Bazley against Temple for masses 1.2, 1 and 200 and charges −3/4, −1 and 3

In the 3D continuum (ħ = 1), three particles with masses 1.2, 1 and 200 and charges −3/4, −1 and 3 have
H = 5p₁²/12 + p₂²/2 + p₃²/400 + 3/(4r₁₂) − 9/(4r₁₃) − 3/r₂₃.
E is the bottom of the spectrum at zero total momentum.

Final and intermediate bounds are rounded outwards (lower ones down, upper ones up), with the masses around a fixed centre rounded up. Gaps come from the printed bounds.

1. Bazley's projection. Dropping p₃²/400 leaves the masses 1.2 and 1 around a fixed centre. Without 3/(4r₁₂) the ground state is exp(−2.7r₁₃ − 3r₂₃), at −3.0375 − 9/2 = −7.5375, and the next level is 2.278125 higher. That alone gives E ≥ −7.538. The bare ground state has ⟨r₁₂⟩ = 3/5.4 + 3/6 − (3·2.7² + 7·2.7·3 + 3·3²)/(2·5.7³) ≤ 0.7706, so by Cauchy–Schwarz 3/(4r₁₂) is at least (3/4)/0.7706 times its projector. That lifts this one state and leaves the next level where it is.
E ≥ −7.5375 + min((3/4)/0.7706, 2.278125) ≥ −6.565. It also shows that H's second level is at least −5.260.

2. Unscreened exponents. For ψ = exp(−2.68r₁₃ − 2.99r₂₃),
Hψ/ψ = −3601451/480000 − 49/(15000r₁₃) + 0.00495/r₂₃ + 3/(4r₁₂) − 0.040066·cos θ, with θ the angle at 3.
1/r₁₃ has mean and standard deviation 2.68, and 1/r₂₃ has 2.99; cos θ has mean 0 and variance 1/3. These are independent. Particle 2's cloud has the potential 1/r − (2.99 + 1/r)e^(−5.98r), and ⟨1/r₁₂²⟩ = ∫k dk/((1 + k²/28.7296)(1 + k²/35.7604))².
⟨1/r₁₂⟩ = 2.68·2.99·(2.68² + 3·2.68·2.99 + 2.99²)/5.67³ ≈ 1.765522
⟨1/r₁₂²⟩ = 2·8.0132²·16.1225/1.7577² − 8·8.0132⁴·ln(2.99/2.68)/1.7577³ ≈ 5.322979, so Var(1/r₁₂) ≈ 2.2059
⟨1/(r₁₂r₁₃)⟩ = 2.68²·2.99·8.66/5.67² ≈ 5.784856, so their covariance is about 1.0533
⟨1/(r₁₂r₂₃)⟩ = 2.99²·2.68·8.35/5.67² ≈ 6.222967, so their covariance is about 0.94406
⟨cos θ/r₁₂⟩ = 8.0132²/5.67³ ≈ 0.35226
H's mean is −3601451/480000 − (49/15000)·2.68 + 0.00495·2.99 + (3/4)·1.765522, between −6.173 and −6.172, so E ≤ −6.172. Its variance, about ((49/15000)·2.68)² + (0.00495·2.99)² + 0.040066²/3 + (9/16)·2.2059 − 0.0049·1.0533 + 0.007425·0.94406 − 0.060099·0.35226, is at most 1.223.
Temple's inequality, mean − variance/(second level − mean), gives E ≥ −6.173 − 1.223/(6.172 − 5.260) ≥ −7.515.

3. Screened exponents. For ψ = exp(−2.3r₁₃ − 2.8r₂₃),
Hψ/ψ = −738839/120000 − 1931/(6000r₁₃) − 0.186/r₂₃ + 3/(4r₁₂) − 0.0322·cos θ.
1/r₁₃ has mean and standard deviation 2.3, and 1/r₂₃ has 2.8.
⟨1/r₁₂⟩ = 2.3·2.8·(2.3² + 3·2.3·2.8 + 2.8²)/5.1³ ≈ 1.575397
⟨1/r₁₂²⟩ = 2·6.44²·13.13/2.55² − 8·6.44⁴·ln(2.8/2.3)/2.55³ ≈ 4.243882, so Var(1/r₁₂) ≈ 1.7620
⟨1/(r₁₂r₁₃)⟩ = 2.3²·2.8·7.9/5.1² ≈ 4.498839, so their covariance is about 0.87543
⟨1/(r₁₂r₂₃)⟩ = 2.8²·2.3·7.4/5.1² ≈ 5.130211, so their covariance is about 0.71910
⟨cos θ/r₁₂⟩ = 6.44²/5.1³ ≈ 0.31265
H's mean is −738839/120000 − (1931/6000)·2.3 − 0.186·2.8 + (3/4)·1.575397, between −6.237 and −6.236, so E ≤ −6.236. Its variance, about ((1931/6000)·2.3)² + (0.186·2.8)² + 0.0322²/3 + (9/16)·1.7620 − 0.48275·0.87543 − 0.279·0.71910 − 0.0483·0.31265, is at most 1.173.
Temple's inequality gives E ≥ −6.237 − 1.173/(6.236 − 5.260) ≥ −7.439.

4. Retuned exponents, aimed at Temple's bound. For ψ = exp(−2.5r₁₃ − 2.9r₂₃),
Hψ/ψ = −410749/60000 − 37/(240r₁₃) − 0.0855/r₂₃ + 3/(4r₁₂) − 0.03625·cos θ.
1/r₁₃ has mean and standard deviation 2.5, and 1/r₂₃ has 2.9.
⟨1/r₁₂⟩ = 2.5·2.9·(2.5² + 3·2.5·2.9 + 2.9²)/5.4³ ≈ 1.676399
⟨1/r₁₂²⟩ = 2·7.25²·14.66/2.16² − 8·7.25⁴·ln(2.9/2.5)/2.16³ ≈ 4.801534, so Var(1/r₁₂) ≈ 1.9912
⟨1/(r₁₂r₁₃)⟩ = 2.5²·2.9·8.3/5.4² ≈ 5.159036, so their covariance is about 0.96804
⟨1/(r₁₂r₂₃)⟩ = 2.9²·2.5·7.9/5.4² ≈ 5.696073, so their covariance is about 0.83452
⟨cos θ/r₁₂⟩ = 7.25²/5.4³ ≈ 0.33381
H's mean is −410749/60000 − (37/240)·2.5 − 0.0855·2.9 + (3/4)·1.676399, between −6.222 and −6.221, so E ≤ −6.221. Its variance, about ((37/240)·2.5)² + (0.0855·2.9)² + 0.03625²/3 + (9/16)·1.9912 − 0.23125·0.96804 − 0.12825·0.83452 − 0.054375·0.33381, is at most 0.9815.
Temple's inequality gives E ≥ −6.222 − 0.9815/(6.221 − 5.260) ≥ −7.244.

Result: −6.565 ≤ E ≤ −6.236. Relative to the trial state's total binding, 6.236, the gaps are 20.9% (no repulsion), 5.3% (Bazley), 20.5% (Temple, unscreened exponents), 19.3% (Temple, screened exponents) and 16.2% (Temple, retuned exponents). A large basis gives −6.271 (uncertified), 0.294 above the lower bound and 0.035 below the upper. By Eckart's inequality, the ground state's weight in exp(−2.3r₁₃ − 2.8r₂₃) is at least (6.236 − 5.260)/(6.565 − 5.260) ≥ 0.74.

Second case. Three particles with masses 1.2, 1 and 200 and charges −3/2, −1 and 3 have
H = 5p₁²/12 + p₂²/2 + p₃²/400 + 3/(2r₁₂) − 9/(2r₁₃) − 3/r₂₃.

1. Bazley's projection. Since p₃² = (p₁ + p₂)² = p₁²/2 − p₂² + 2((1/2)p₁ + p₂)², the kinetic energy is at least that of masses 1.20 and 1.01 around a fixed centre. Without 3/(2r₁₂) the ground state is exp(−5.4r₁₃ − 3.03r₂₃), at −12.15 − 4.545 = −16.695, and the next level is 3.40875 higher. That alone gives E ≥ −16.695. The bare ground state has ⟨r₁₂⟩ = 3/10.8 + 3/6.06 − (3·5.4² + 7·5.4·3.03 + 3·3.03²)/(2·8.43³) ≤ 0.5813, so by Cauchy–Schwarz 3/(2r₁₂) is at least (3/2)/0.5813 times its projector.
E ≥ −16.695 + min((3/2)/0.5813, 3.40875) ≥ −14.115. It also shows that H's second level is at least −13.287.

2. Screened exponents. For ψ = exp(−5.3r₁₃ − 2r₂₃),
Hψ/ψ = −1654127/120000 − 341/(6000r₁₃) − 0.99/r₂₃ + 3/(2r₁₂) − 0.053·cos θ, with θ the angle at 3.
1/r₁₃ has mean and standard deviation 5.3, and 1/r₂₃ has 2; cos θ has mean 0 and variance 1/3. These are independent. Particle 2's cloud has the potential 1/r − (2 + 1/r)e^(−4r), and ⟨1/r₁₂²⟩ = ∫k dk/((1 + k²/112.36)(1 + k²/16))².
⟨1/r₁₂⟩ = 5.3·2·(5.3² + 3·5.3·2 + 2²)/7.3³ ≈ 1.740885
⟨1/r₁₂²⟩ = 2·10.6²·32.09/24.09² − 8·10.6⁴·ln(5.3/2)/24.09³ ≈ 5.385557, so Var(1/r₁₂) ≈ 2.3549
⟨1/(r₁₂r₁₃)⟩ = 5.3²·2·9.3/7.3² ≈ 9.804354, so their covariance is about 0.57766
⟨1/(r₁₂r₂₃)⟩ = 2²·5.3·12.6/7.3² ≈ 5.012573, so their covariance is about 1.5308
⟨cos θ/r₁₂⟩ = 10.6²/7.3³ ≈ 0.28883
H's mean is −1654127/120000 − (341/6000)·5.3 − 0.99·2 + (3/2)·1.740885, between −13.455 and −13.454, so E ≤ −13.454. Its variance, about ((341/6000)·5.3)² + (0.99·2)² + 0.053²/3 + (9/4)·2.3549 − 0.1705·0.57766 − 2.97·1.5308 − 0.159·0.28883, is at most 4.620.
Temple's inequality, mean − variance/(second level − mean), gives E ≥ −13.455 − 4.620/(13.454 − 13.287) ≥ −41.120.

3. Retuned exponents, aimed at Temple's bound. For ψ = exp(−5.32r₁₃ − 1.83r₂₃),
Hψ/ψ = −162554939/12000000 − 601/(15000r₁₃) − 1.16085/r₂₃ + 3/(2r₁₂) − 0.048678·cos θ.
1/r₁₃ has mean and standard deviation 5.32, and 1/r₂₃ has 1.83.
⟨1/r₁₂⟩ = 5.32·1.83·(5.32² + 3·5.32·1.83 + 1.83²)/7.15³ ≈ 1.6209252
⟨1/r₁₂²⟩ = 2·9.7356²·31.6513/24.9535² − 8·9.7356⁴·ln(5.32/1.83)/24.9535³ ≈ 4.6997200, so Var(1/r₁₂) ≈ 2.0723
⟨1/(r₁₂r₁₃)⟩ = 5.32²·1.83·8.98/7.15² ≈ 9.0978465, so their covariance is about 0.47452
⟨1/(r₁₂r₂₃)⟩ = 1.83²·5.32·12.47/7.15² ≈ 4.3457845, so their covariance is about 1.3795
⟨cos θ/r₁₂⟩ = 9.7356²/7.15³ ≈ 0.25930
H's mean is −162554939/12000000 − (601/15000)·5.32 − 1.16085·1.83 + (3/2)·1.6209252, between −13.453 and −13.452, so E ≤ −13.452. Its variance, about ((601/15000)·5.32)² + (1.16085·1.83)² + 0.048678²/3 + (9/4)·2.0723 − 0.1202·0.47452 − 3.48255·1.3795 − 0.146034·0.25930, is at most 4.323.
Temple's inequality gives E ≥ −13.453 − 4.323/(13.452 − 13.287) = −39.653.

Result: −14.115 ≤ E ≤ −13.454. Relative to the trial state's total binding, 13.454, the gaps are 24.1% (no repulsion), 4.9% (Bazley), 206% (Temple, screened exponents) and 195% (Temple, retuned exponents). A large basis gives −13.530 (uncertified). By Eckart's inequality, the ground state's weight in exp(−5.3r₁₃ − 2r₂₃) is at least (13.454 − 13.287)/(14.115 − 13.287) ≥ 0.20.